Replacing an exponential by a rational function for an exponential well in four dimensions

(a) A particle in four dimensions has H = −∇² + V with V = 2r − 20e^(−r) (ħ²/2m = 1). E₀ is its lowest energy. Enclose E₀ using only rational arithmetic for the lower bound.
(b) As in (a), with V = 2r − 40e^(−r).
(c) As in (a), with V = 2r − 150e^(−r).

Bounds are rounded outwards (lower ones down, upper ones up). Gaps and percentages come from the rounded numbers as printed.

(a) The ground state has no node, so work among radial states. Here ∇²ψ = ψ″ + 3ψ′/r, with weight r³.

For real W(r), integrating ‖ψ′ + Wψ‖² by parts gives H = A†A + U, with A = d/dr + W and U = V + div W − W², where div W = W′ + 3W/r (it is enough to treat ψ that vanish near r = 0). As A†A ≥ 0, E₀ ≥ inf U, and a number lies under U if the difference can be written with no negative term. Cutting the series of e^r makes the well deeper, so V may be replaced by a rational function under it.

With V ≥ 2r − 20/(1 + r) and W = (10r + 1)/(3(r + 1)),
  div W − W² = −(100r³ − 70r² − 125r − 9)/(9r(r + 1)²)
  r(r + 1)²(U + 26/5) = 2r⁴ − 86r³/45 + 8r²/45 − 41r/45 + 1 = r(r − 1)²(2r + 94/45) + (9/4)(r − 2/3)² + 19r²/180 ≥ 0
so E₀ ≥ −26/5 = −5.2.

With V ≥ 2r − 20/(1 + r + r²/2) and W = (165r + 1)/(40(r + 1)),
  div W − W² = −(27225r³ − 19470r² − 26479r − 120)/(1600r(r + 1)²)
  r(r + 1)²(r² + 2r + 2)(U + 25/8) = 2r⁶ − 377r⁵/64 + 371r⁴/80 + 1169r³/1600 + 209r²/800 − 401r/800 + 3/20 = (r − 1/3)²[(r − 3/2)²(2r² + 277r/192 + 3/5) + 581r²/960 + 122507r/172800] + 1579r²/8100 + 3871r/24300 ≥ 0
so E₀ ≥ −25/8 > −3.13.

Upper bound. With the true V, ψ = e^(−ar) has ⟨H⟩ = a² + 4/a − 20(2a/(2a + 1))⁴, least near a = 2.06. For a = 2, E₀ ≤ 4 + 2 − 20(4/5)⁴ = −274/125 < −2.19.

So −3.13 ≤ E₀ ≤ −2.19, a gap of 22% of the kinetic energy (4.28). Numerically (uncertified) E₀ ≈ −2.499. On the same scale the lower bounds −5.20 and −3.13 miss it by 63% and 15%, and the upper by 7.2%.

(b) With V ≥ 2r − 40/(1 + r) and W = (10r + 1)/(2(r + 1)),
  div W − W² = −(100r³ − 40r² − 83r − 6)/(4r(r + 1)²)
  r(r + 1)²(U + 65/4) = 2r⁴ − 19r³/4 + 9r²/2 − 3r + 3/2 = 2r²(r − 19/16)² + (3/2)(r − 1)² + 23r²/128 ≥ 0
so E₀ ≥ −65/4 = −16.25.

With V ≥ 2r − 40/(1 + r + r²/2) and W = (11r + 1)/(2(r + 1)),
  div W − W² = −(121r³ − 44r² − 91r − 6)/(4r(r + 1)²)
  r(r + 1)²(r² + 2r + 2)(U + 79/6) = 2r⁶ − 109r⁵/12 + 103r⁴/6 + 101r³/12 − 8r² − 31r/6 + 3 = (r − 1/2)²[2r²(r − 85/48)² + 3815r²/1152 + 949r/48 + 71/8] + (1/2)(r − 5/4)² + r/64 ≥ 0
so E₀ ≥ −79/6 > −13.17.

Upper bound. With the true V, ψ = e^(−ar) has ⟨H⟩ = a² + 4/a − 40(2a/(2a + 1))⁴, least near a = 2.67. For a = 5/2, E₀ ≤ 25/4 + 8/5 − 40(5/6)⁴ = −18533/1620 < −11.44.

So −13.17 ≤ E₀ ≤ −11.44, a gap of 24% of the kinetic energy (7.16). Numerically (uncertified) E₀ ≈ −12.039. On the same scale the lower bounds −16.25 and −13.17 miss it by 59% and 16%, and the upper by 8.4%.

(c) With V ≥ 2r − 150/(1 + r) and W = (10r + 1)/(r + 1),
  div W − W² = −(100r³ − 10r² − 41r − 3)/(r(r + 1)²)
  r(r + 1)²(U + 441/5) = 2r⁴ − 39r³/5 + 192r²/5 − 104r/5 + 3 = 2(r² − 39r/20 + 1/2)² + (5759/200)(r − 130/443)² + 9/443 ≥ 0
so E₀ ≥ −441/5 = −88.2.

With V ≥ 2r − 150/(1 + r + r²/2) and W = (60r + 1)/(2(r² + 2r + 2)),
  div W − W² = −(3360r³ − 602r² − 967r − 12)/(4r(r² + 2r + 2)²)
  r(r² + 2r + 2)²(U + 8401/104) = 2r⁶ + 9233r⁵/104 + 8817r⁴/26 − 6211r³/13 + 5323r²/26 − 1827r/52 + 3 = (r − 1/2)²[(482403/2704)(r − 104/401)² + 2r⁴ + 808r³/13 + 601277r²/2704] + 229r⁵/8 ≥ 0
so E₀ ≥ −8401/104 > −80.8.

Upper bound. With the true V, ψ = e^(−ar) has ⟨H⟩ = a² + 4/a − 150(2a/(2a + 1))⁴, least near a = 4.49. For a = 9/2, E₀ ≤ 81/4 + 8/9 − 150(9/10)⁴ < −77.2.

So −80.8 ≤ E₀ ≤ −77.2, a gap of 18% of the kinetic energy (20.0). Numerically (uncertified) E₀ ≈ −79.13. On the same scale the lower bounds −88.2 and −80.8 miss it by 45% and 8.4%, and the upper by 9.7%.